The hyperfine ground state of a colour centre with 9 nuclei

A spin 1/2, S₁, has H = Σ A S₁·I (model values, MHz) with 1 × ¹⁵N (I = 1/2, A = 60), 3 × ¹³C (I = 1/2, A = 50), 1 × ¹³C (I = 1/2, A = 12), 3 × ¹³C (I = 1/2, A = 3) and 1 × ¹³C (I = 1/2, A = 2). Bound the lowest energy E₀.

Bounds are rounded outwards (lower ones down, upper ones up), term by term in the sums for δ. Errors come from the printed bounds.

E₀ is at least the sum of the minima of H's parts, and for spins a ≤ b a dot product lies between −a(b+1) and ab. Nucleus by nucleus, E₀ ≥ −60×(1/2)×(1/2 + 1) − 3×50×(1/2)×(1/2 + 1) − 12×(1/2)×(1/2 + 1) − 3×3×(1/2)×(1/2 + 1) − 2×(1/2)×(1/2 + 1) = −174.75.

Call the groups' total spins S₂ to S₆. A star of bonds has no sign problem, so by Perron–Frobenius the ground state has each at its largest size, K = 1/2 for S₂, 3×1/2 = 3/2 for S₃, 1/2 for S₄, 3×1/2 = 3/2 for S₅ and 1/2 for S₆. Lieb–Mattis gives its total spin, S = |1/2 + 3/2 + 1/2 + 3/2 + 1/2 − 1/2| = 4. The collinear state gives E₀ ≤ −(1/2)×(60×1/2 + 50×3/2 + 12×1/2 + 3×3/2 + 2×1/2) = −58.25, and group by group E₀ ≥ −60×(1/2)×(1/2 + 1) − 50×(1/2)×(3/2 + 1) − 12×(1/2)×(1/2 + 1) − 3×(1/2)×(3/2 + 1) − 2×(1/2)×(1/2 + 1) = −121.75.

Slice the couplings into nested layers, each with one coupling to a sum of spins S(…):
  10 S₁·S₂ ≥ −10×(1/2)×(1/2 + 1) = −7.5
  38 S₁·S(2,3) ≥ −38×(1/2)×(2 + 1) = −57
  9 S₁·S(2,3,4) ≥ −9×(1/2)×(5/2 + 1) = −15.75
  S₁·S(2,3,4,5) ≥ −1×(1/2)×(4 + 1) = −2.5
  2 S₁·S(2…6) ≥ −2×(1/2)×(9/2 + 1) = −5.5
So E₀ ≥ −88.25.

For spin 1/2 and A > 0 the ground state has every group up and the central spin down, mixed with single flip-flops. Its energy is −ΣAK/2 − δ, where the secular equation reads δ = Σ A²K/(2ΣAK + 2δ − A). Here 2ΣAK = 233 and A²K = 60²×1/2 = 1800, 50²×3/2 = 3750, 12²×1/2 = 72, 3²×3/2 = 13.5, 2²×1/2 = 2. The right side falls with δ, so upper and lower bounds alternate, starting from half the largest A:
  δ ≤ 30 gives δ ≥ 1800/233 + 3750/243 + 72/281 + 13.5/290 + 2/291 ≥ 7.72 + 15.43 + 0.25 + 0.04 + 0.006 = 23.446
  δ ≥ 23.446 gives δ ≤ 1800/219.892 + 3750/229.892 + 72/267.892 + 13.5/276.892 + 2/277.892 ≤ 8.19 + 16.32 + 0.27 + 0.05 + 0.008 = 24.838
  δ ≤ 24.838 gives δ ≥ 1800/222.676 + 3750/232.676 + 72/270.676 + 13.5/279.676 + 2/280.676 ≥ 8.083 + 16.116 + 0.266 + 0.048 + 0.007 = 24.52
  δ ≥ 24.52 gives δ ≤ 1800/222.04 + 3750/232.04 + 72/270.04 + 13.5/279.04 + 2/280.04 ≤ 8.107 + 16.162 + 0.267 + 0.049 + 0.008 = 24.593
So E₀ ≥ −(233/4 + 24.593) = −82.843, and E₀ ≤ −82.77.

From above, couple spins of sizes a and b to c (a ⊗ b → c), step by step. In a coupled state Sᵢ acts as gᵢS(X) (projection theorem), with g = 1 at first. Joining X to Y adds the energy G times the product S(X)·S(Y), where G = Σ A gᵢgⱼ over the bonds between them:
  Align S(2,3) to 2: g = 1/4 for spin 1/2 and 3/4 for spin 3/2.
  Align S(4,5,6) to 5/2: g = 1/5 for spin 1/2 and 3/5 for spin 3/2.
  S₁ with S(2,3), 1/2 ⊗ 2 → 3/2: product (3.75 − 0.75 − 6)/2 = −1.5, G = 60×(1/4) + 50×(3/4) = 52.5, energy −78.75; g scales by (0.75 − 1.5)/3.75 = −1/5 and 6/5.
  S(1,2,3) with S(4,5,6), 3/2 ⊗ 5/2 → 4: product (20 − 3.75 − 8.75)/2 = 3.75, G = 12×(−1/5)×(1/5) + 3×(−1/5)×(3/5) + 2×(−1/5)×(1/5) = −0.92, energy −3.45.
So E₀ ≤ −78.75 − 3.45 = −82.2, with S = 4.

Diagonalizing 6 states certifies −82.828 ≤ E₀ ≤ −82.827 MHz. Measured from the upper end, and relative to the 24.577 that it gains below the collinear state, the errors are 374% for nuclei, 158% for groups, 22% for layers, 0.065% for δ's lower bound on E₀ and 2.6% for the coupled state. At total Sᶻ = 4, ⟨Sᶻ⟩ ≈ −0.323 for S₁, 0.440 for S₂, 1.385 for S₃, 0.498 for S₄, 1.500 for S₅ and 0.500 for S₆.